H₂⁺ at a bond length of 4 in a spheroidal cavity, lowest πu state: a lower bound from the local energy, built term by term

An electron moves around two fixed nuclei on the z axis: A, of charge 1, at z = −2, and B, of charge 1, at z = 2. Its distances are a from A and b from B. A hard wall confines it to a + b ≤ 6. E is the lowest level with angular momentum 1 about the z axis. In atomic units, without the constant Coulomb energy between A and B,
  H = −∇²/2 + V, with V = −1/a − 1/b.
A large variational calculation gives E ≈ 0.89534 (computed). The task is to prove a lower bound without a basis set.

The configurations are |a − b| ≤ 4 ≤ a + b ≤ 6. Let c = (a² + b² − 16)/(2ab), the cosine of the angle between the directions to A and B. The lowest state is unique and has no nodes beyond those that its symmetry forces, so it is χ times a function of a and b that is symmetric in a and b, where χ = x + iy. As ∇²χ = 0, ∇²(χf) = χΔf, where Δf = ∇²f + 2∇χ·∇f/χ. Then
  |∇a|² = 1, |∇b|² = 1, ∇a·∇b = c, Δa = 4/a, Δb = 4/b.

The local energy of φ = χ exp(−S) is
  W = Hφ/φ = V + ΔS/2 − |∇S|²/2.
For any state ψ of this form, integration by parts gives ⟨ψ|H − W|ψ⟩ = ∫|∇ψ − ψ∇φ/φ|²/2 ≥ 0, so E ≥ inf W (Barta's inequality). Here S must be finite inside the region. It may have cusps, but no kink across a surface, which would add a delta function to W. W is concave in the coefficients of S, so optimizing them is a convex problem with one constraint for each configuration, and only a few constraints are active. Adding a multiple of f to S changes W at the rate Δf/2 − ∇S·∇f. It can raise the best bound by at most its coefficient times the sum of these rates, weighted by the active constraints' Lagrange multipliers. Limits are for ε → 0⁺. Where W diverges, the constraint is that its leading coefficient is not negative, and the rates are those of that coefficient. The rates use the printed coefficients. Multipliers and optimized values are only computed. The multipliers add up to 1, apart from those where W diverges, and negligible ones are left out. “Proved” means that W ≥ the bound, with its denominators cleared, was verified rigorously for all configurations by Bernstein subdivision. Proved bounds are rounded down, and the gaps and their percentages come from the bounds and E as printed.

Start with S = α(a + b) + β ln(6 − a − b), for which
  W = (2α − 1)/a + (2α − 1)/b − 2β/(a(6 − a − b)) − 2β/(b(6 − a − b)) − β/(6 − a − b)² − βc/(6 − a − b)² − (α − β/(6 − a − b))² − c(α − β/(6 − a − b))².
With β = −1 and α = 0.44, E ≥ 0.722 is proved, which leaves a gap of 0.17 to the computed E.
At the optimum, the active constraints are:
  (1) a = 2.42, b = 2.42 (in the midplane): multiplier 1
  (2) a = 5 − ε, b = 1 − ε (at the wall, on the axis, on the side of B): ε²W → −β²/2 − β/2, multiplier 0.94
Constraint (1) lies on a = b, where
  W = 2(2α − 1)/b − 2β/(b(3 − b)) + β(8 − b²)/(4b²(3 − b)²) − β/(4(3 − b)²) − 8(b² − 4)(α − 0.5β/(3 − b))²/b⁴ − (α(b² − 8)/b² + α − 0.5β(b² − 8)/(b²(3 − b)) − 0.5β/(3 − b))²/2.

Each new term comes from a scan of simple ones, with constants sized from the variational wave function. Every candidate in turn is added, with all the coefficients roughly optimized, and one is picked by how much of the gap it closes, with a penalty for a long Δf. The other candidates shown are sampled afterwards, favouring those that gain, but leaving out any that beat it or nearly tie. Pairs of the candidates shown are tried too, though some may be skipped. A pair is kept only if it looks clearly better than those tried that include the term picked and have no tiny coefficient. The search also tries dropping a term that it added earlier, or changing any constant in it. These tries are reported only when they are adopted.

Round 1. About 40 candidates are tried for a term γf, including these:
  f = 1/(a² + b²), Δf = −4(32 + a² + b²)/(a² + b²)³.
  f = ab/(2 + a + b), Δf = 4a/(b(2 + a + b)) + 4b/(a(2 + a + b)) + 2c/(2 + a + b) − 2a(3 + c)/(2 + a + b)² − 2b(3 + c)/(2 + a + b)² + 4ab(1 + c)/(2 + a + b)³.
  f = ln(5 + (a − b)²), Δf = 8(a − b)/(a(5 + (a − b)²)) − 8(a − b)/(b(5 + (a − b)²)) + 4(1 − c)/(5 + (a − b)²) + 8(a − b)²(c − 1)/(5 + (a − b)²)².
  f = ab/(20 + ab), Δf = −20(320 − 100a² − 16ab − 100b² − a³b − ab³)/(ab(20 + ab)³).
  f = (a − b)⁶, Δf = 24(a − b)⁵/a − 24(a − b)⁵/b + 60(1 − c)(a − b)⁴.
  f = a/(10 + a) + b/(10 + b), Δf = 4/(a(10 + a)) − 6/(10 + a)² + 2a/(10 + a)³ + 4/(b(10 + b)) − 6/(10 + b)² + 2b/(10 + b)³.
  f = ln(2 + (a − b)²), Δf = 8(a − b)/(a(2 + (a − b)²)) − 8(a − b)/(b(2 + (a − b)²)) + 4(1 − c)/(2 + (a − b)²) + 8(a − b)²(c − 1)/(2 + (a − b)²)².
With all the coefficients optimized again:
  f | rates at (1), (2) | weighted sum | best γ | bound
  1/(a² + b²) | 0.0038, 0 | 0.0038 | 2.0 | 0.730
  ab/(2 + a + b) | −0.095, 0 | −0.095 | −0.99 | 0.814
  ln(5 + (a − b)²) | 0.55, 0 | 0.55 | 0.15 | 0.775
  ab/(20 + ab) | −0.019, 0 | −0.019 | −3.4 | 0.788
  (a − b)⁶ | 0, 0 | 0 | no gain (meaning under about 1% of what is left to gain)
  a/(10 + a) + b/(10 + b) | −0.010, 0 | −0.01 | −13 | 0.852
  ln(2 + (a − b)²) | 1.4, 0 | 1.4 | 0.050 | 0.756
Keep a/(10 + a) + b/(10 + b), so that S = α(a + b) + β ln(6 − a − b) + γ(a/(10 + a) + b/(10 + b)).
With γ = −12.6, β = −1 and α = 1.263, E ≥ 0.851 is proved, which leaves a gap of 0.044.
At the optimum, the active constraints are:
  (1) a = 2.48, b = 2.48 (in the midplane): multiplier 0.97
  (2) a = 3.8, b = 0.2 (between A and B, on the side of B): multiplier 0.03
  (3) a = 3 − ε, b = 3 − ε (at the wall, in the midplane): ε²W → −5β²/18 − 5β/18, multiplier 1.7
Constraint (2) lies on a = 2 + 0.5ℓ, b = 2 − 0.5ℓ for some ℓ, where
  W = 4γ/((12 + 0.5ℓ)(4 + ℓ)) − 3γ/(12 + 0.5ℓ)² + γ(4 + ℓ)/(2(12 + 0.5ℓ)³) + 8γ/((24 − ℓ)(4 − ℓ)) − 12γ/(24 − ℓ)² + 4γ(4 − ℓ)/(24 − ℓ)³ + 2(2α − β − 1)/(4 + ℓ) + 2(2α − β − 1)/(4 − ℓ) − (γ/(12 + 0.5ℓ) − 0.5γ(4 + ℓ)/(12 + 0.5ℓ)² − 2γ/(24 − ℓ) + 2γ(4 − ℓ)/(24 − ℓ)²)²/2.

Round 2. About 35 candidates are tried for a term δf, including these:
  f = a²/(20 + a²) + b²/(20 + b²), Δf = 10/(20 + a²) − 18a²/(20 + a²)² + 8a⁴/(20 + a²)³ + 10/(20 + b²) − 18b²/(20 + b²)² + 8b⁴/(20 + b²)³.
  f = ln(5 + a²) + ln(5 + b²), Δf = 10/(5 + a²) − 4a²/(5 + a²)² + 10/(5 + b²) − 4b²/(5 + b²)².
  f = ab/(5 + ab), Δf = −5(80 − 25a² − 16ab − 25b² − a³b − ab³)/(ab(5 + ab)³).
  f = ln(2 + ab), Δf = 4a/(b(2 + ab)) + 4b/(a(2 + ab)) + 2c/(2 + ab) − a²/(2 + ab)² − b²/(2 + ab)² − 2abc/(2 + ab)².
With all the coefficients optimized again:
  f | rates at (1), (2), (3) | weighted sum | best δ | bound
  a²/(20 + a²) + b²/(20 + b²) | −0.050, 0.25, 0 | −0.041 | −0.57 | 0.869
  ln(5 + a²) + ln(5 + b²) | −0.18, 1.0, 0 | −0.14 | −0.15 | 0.868
  ab/(5 + ab) | −0.080, 5.6, 0 | 0.090 | 0.32 | 0.867
  ln(2 + ab) | −0.21, 13, 0 | 0.19 | 0.32 | 0.872
Keep ln(2 + ab), so that S = α(a + b) + β ln(6 − a − b) + γ(a/(10 + a) + b/(10 + b)) + δ ln(2 + ab).
With δ = 0.3, γ = −18, β = −1 and α = 1.526, E ≥ 0.87 is proved, which leaves a gap of 0.025.
At the optimum, the active constraints are:
  (1) a = 3.32, b = 1.56 (on the side of B): multiplier 0.95
  (2) a = 3, b = 1 (between A and B, on the side of B): multiplier 0.05
  (3) a = 3 − ε, b = 3 − ε (at the wall, in the midplane): ε²W → −5β²/18 − 5β/18, multiplier 1.9

Round 3. About 25 candidates are tried for a term ηf, including these:
  f = a/(1 + a) + b/(1 + b), Δf = 4/(a(1 + a)) − 6/(1 + a)² + 2a/(1 + a)³ + 4/(b(1 + b)) − 6/(1 + b)² + 2b/(1 + b)³.
  f = 1/(a² + b²).
  f = (a − b)⁴, Δf = 16(a − b)³/a − 16(a − b)³/b + 24(1 − c)(a − b)².
  f = 1/(a + b), Δf = −4/(a(a + b)²) − 4/(b(a + b)²) + 4(1 + c)/(a + b)³.
With all the coefficients optimized again:
  f | rates at (1), (2), (3) | weighted sum | best η | bound
  a/(1 + a) + b/(1 + b) | −0.037, 0.46, 0 | −0.012 | −0.079 | 0.8719
  1/(a² + b²) | 0.020, −0.072, 0 | 0.015 | 0.33 | 0.8746
  (a − b)⁴ | 24, 34, 0 | 25 | 0.00031 | 0.8773
  1/(a + b) | 0.019, −0.17, 0 | 0.0096 | 0.14 | 0.8722
Keep (a − b)⁴, so that S = α(a + b) + β ln(6 − a − b) + γ(a/(10 + a) + b/(10 + b)) + δ ln(2 + ab) + η(a − b)⁴.
With η = 0.0003, δ = 0.5, γ = −20.2, β = −1 and α = 1.603, E ≥ 0.8771 is proved, which leaves a gap of 0.018.
At the optimum, the active constraints are:
  (1) a = 2.51, b = 2.51 (in the midplane): multiplier 0.54
  (2) a = 3.72, b = 1.17 (on the side of B): multiplier 0.3
  (3) a = 2.75, b = 1.25 (between A and B, on the side of B): multiplier 0.16
  (4) a = 3 − ε, b = 3 − ε (at the wall, in the midplane): ε²W → −5β²/18 − 5β/18, multiplier 1.6

Round 4. About 25 candidates are tried for a term ζf, including these:
  f = ab/(2 + a + b).
  f = a²/(2 + a²) + b²/(2 + b²), Δf = 10/(2 + a²) − 18a²/(2 + a²)² + 8a⁴/(2 + a²)³ + 10/(2 + b²) − 18b²/(2 + b²)² + 8b⁴/(2 + b²)³.
  f = ab/(a + b), Δf = −4(8ab − a⁴ − a³b − ab³ − b⁴)/(ab(a + b)³).
  f = ln(a + b), Δf = 4/(a(a + b)) + 4/(b(a + b)) − 2(1 + c)/(a + b)².
With all the coefficients optimized again:
  f | rates at (1), (2), (3), (4) | weighted sum | best ζ | bound
  ab/(2 + a + b) | −0.22, 0.16, 0.55, 0 | 0.017 | 0.029 | 0.8776
  a²/(2 + a²) + b²/(2 + b²) | −0.20, 0.10, 0.61, 0 | 0.020 | 0.19 | 0.8787
  ab/(a + b) | −0.27, 0.21, 0.66, 0 | 0.023 | 0.044 | 0.8778
  ln(a + b) | −0.143, −0.0805, 0.582, 0 | −0.0083 | no gain
Keep a²/(2 + a²) + b²/(2 + b²), so that S = α(a + b) + β ln(6 − a − b) + γ(a/(10 + a) + b/(10 + b)) + δ ln(2 + ab) + η(a − b)⁴ + ζ(a²/(2 + a²) + b²/(2 + b²)).
With ζ = 0.2, η = 0.00038, δ = 0.35, γ = −21.1, β = −1 and α = 1.67, E ≥ 0.8779 is proved, which leaves a gap of 0.017.
At the optimum, the active constraints are:
  (1) a = 3.61, b = 1.26 (on the side of B): multiplier 0.58
  (2) a = 2.41, b = 2.41 (in the midplane): multiplier 0.39
  (3) a = 2, b = 2 (between A and B, in the midplane): W = 2α − β + 55γ/432 + δ/2 + 7ζ/27 − 1, multiplier 0.03
  (4) a = 3 − ε, b = 3 − ε (at the wall, in the midplane): ε²W → −5β²/18 − 5β/18, multiplier 2

Round 5. About 25 candidates are tried for a term κf, including these:
  f = ln(a² + b²), Δf = 4(16 + 3a² + 3b²)/(a² + b²)².
  f = (a + b)², Δf = 20 + 8a/b + 8b/a + 4c.
  f = 1/(a + b).
  f = ab/(a + b).
  f = ab, Δf = 4a/b + 4b/a + 2c.
  f = (a − b)²/(5 + (a − b)²), Δf = 10(80 − 73a² + 146ab − 73b² − a⁴ + 4a³b − 6a²b² + 4ab³ − b⁴)/(ab(5 + a² − 2ab + b²)³).
With all the coefficients optimized again:
  f | rates at (1), (2), (3), (4) | weighted sum | best κ | bound
  ln(a² + b²) | −0.26, 0.089, 1.3, 0 | −0.077 | −0.059 | 0.8819
  (a + b)² | 0.59, 1.8, 16, 0 | 1.5 | 0.0049 | 0.8832
  1/(a + b) | 0.019, 0.0087, −0.13, 0 | 0.011 | 0.38 | 0.8815
  ab/(a + b) | 0.18, −0.13, 0.25, 0 | 0.061 | 0.11 | 0.8829
  ab | 1.3, −0.24, 3, 0 | 0.75 | 0.0092 | 0.8829
  (a − b)²/(5 + (a − b)²) | −0.425, 0.551, 0.8, 0 | −0.0076 | no gain
Keep (a + b)², so that S = α(a + b) + β ln(6 − a − b) + γ(a/(10 + a) + b/(10 + b)) + δ ln(2 + ab) + η(a − b)⁴ + ζ(a²/(2 + a²) + b²/(2 + b²)) + κ(a + b)².
With κ = 0.005, ζ = 0.17, η = 0.0003, δ = 0.33, γ = −20.6, β = −1 and α = 1.6085, E ≥ 0.8829 is proved, which leaves a gap of 0.012.
At the optimum, the active constraints are:
  (1) a = 2.55, b = 2.55 (in the midplane): multiplier 0.46
  (2) a = 3.65, b = 1.35 (on the side of B): multiplier 0.29
  (3) a = 2.4, b = 1.6 (between A and B, on the side of B): multiplier 0.22
  (4) a = 3.43, b = 0.57 (between A and B, on the side of B): multiplier 0.03
  (5) a = 3 − ε, b = 3 − ε (at the wall, in the midplane): ε²W → −5β²/18 − 5β/18, multiplier 1.3

Round 6. Try other constants in the term ln(2 + ab), written as ln(k + ab):
  k = 0.3: 0.8855
  k = 1: 0.8846
Keep k = 0.3, so that S = α(a + b) + β ln(6 − a − b) + γ(a/(10 + a) + b/(10 + b)) + δ ln(0.3 + ab) + η(a − b)⁴ + ζ(a²/(2 + a²) + b²/(2 + b²)) + κ(a + b)².
With κ = 0.011, ζ = 0.2, η = 0.00027, δ = 0.136, γ = −19.17, β = −1 and α = 1.502, E ≥ 0.8852 is proved, which leaves a gap of 0.010.
At the optimum, the active constraints are:
  (1) a = 2.57, b = 2.57 (in the midplane): multiplier 0.383
  (2) a = 3.52, b = 1.46 (on the side of B): multiplier 0.36
  (3) a = 2.4, b = 1.6 (between A and B, on the side of B): multiplier 0.23
  (4) a = 3.35, b = 0.65 (between A and B, on the side of B): multiplier 0.02
  (5) a = 4.46, b = 0.46 (on the axis, on the side of B): multiplier 0.007
  (6) a = 3 − ε, b = 3 − ε (at the wall, in the midplane): ε²W → −5β²/18 − 5β/18, multiplier 1.3

Round 7. About 8 candidates are tried for a term νf, including these:
  f = (a − b)²/(2 + (a − b)²), Δf = 4(32 − 58a² + 116ab − 58b² − a⁴ + 4a³b − 6a²b² + 4ab³ − b⁴)/(ab(2 + a² − 2ab + b²)³).
  f = (a − b)⁶.
  f = 1/(a² + b²).
With all the coefficients optimized again:
  f | rates at (1), (2), (3), (4), (5), (6) | weighted sum | best ν | bound
  (a − b)²/(2 + (a − b)²) | 1.2, −0.45, −0.27, −0.62, −0.19, 0 | 0.22 | no gain
  (a − b)⁶ | 0, 360, 23, 300, −24000, 0 | −27 | no gain
  1/(a² + b²) | 0.037, 0.032, −0.14, −0.038, 0.055, 0 | −0.0069 | −0.93 | 0.8888
Keep 1/(a² + b²), so that S = α(a + b) + β ln(6 − a − b) + γ(a/(10 + a) + b/(10 + b)) + δ ln(0.3 + ab) + η(a − b)⁴ + ζ(a²/(2 + a²) + b²/(2 + b²)) + κ(a + b)² + ν/(a² + b²).
With ν = −0.9, κ = 0.0266, ζ = 0.4, η = 0.0004, δ = 0.18, γ = −20.9, β = −1 and α = 1.3841, E ≥ 0.8886 is proved, which leaves a gap of 0.0067.

In all, S = 1.3841(a + b) − ln(6 − a − b) − 20.9(a/(10 + a) + b/(10 + b)) + 0.18 ln(0.3 + ab) + 0.0004(a − b)⁴ + 0.4(a²/(2 + a²) + b²/(2 + b²)) + 0.0266(a + b)² − 0.9/(a² + b²)
gives E ≥ 0.8886. The gap is 3.9% of the first one. Optimized, all the terms give 0.8888, and leaving out one that was added earlier would give:
  without a/(10 + a) + b/(10 + b): 0.831
  without ln(0.3 + ab): 0.870
  without (a − b)⁴: 0.8800
  without a²/(2 + a²) + b²/(2 + b²): 0.8794
  without (a + b)²: 0.8793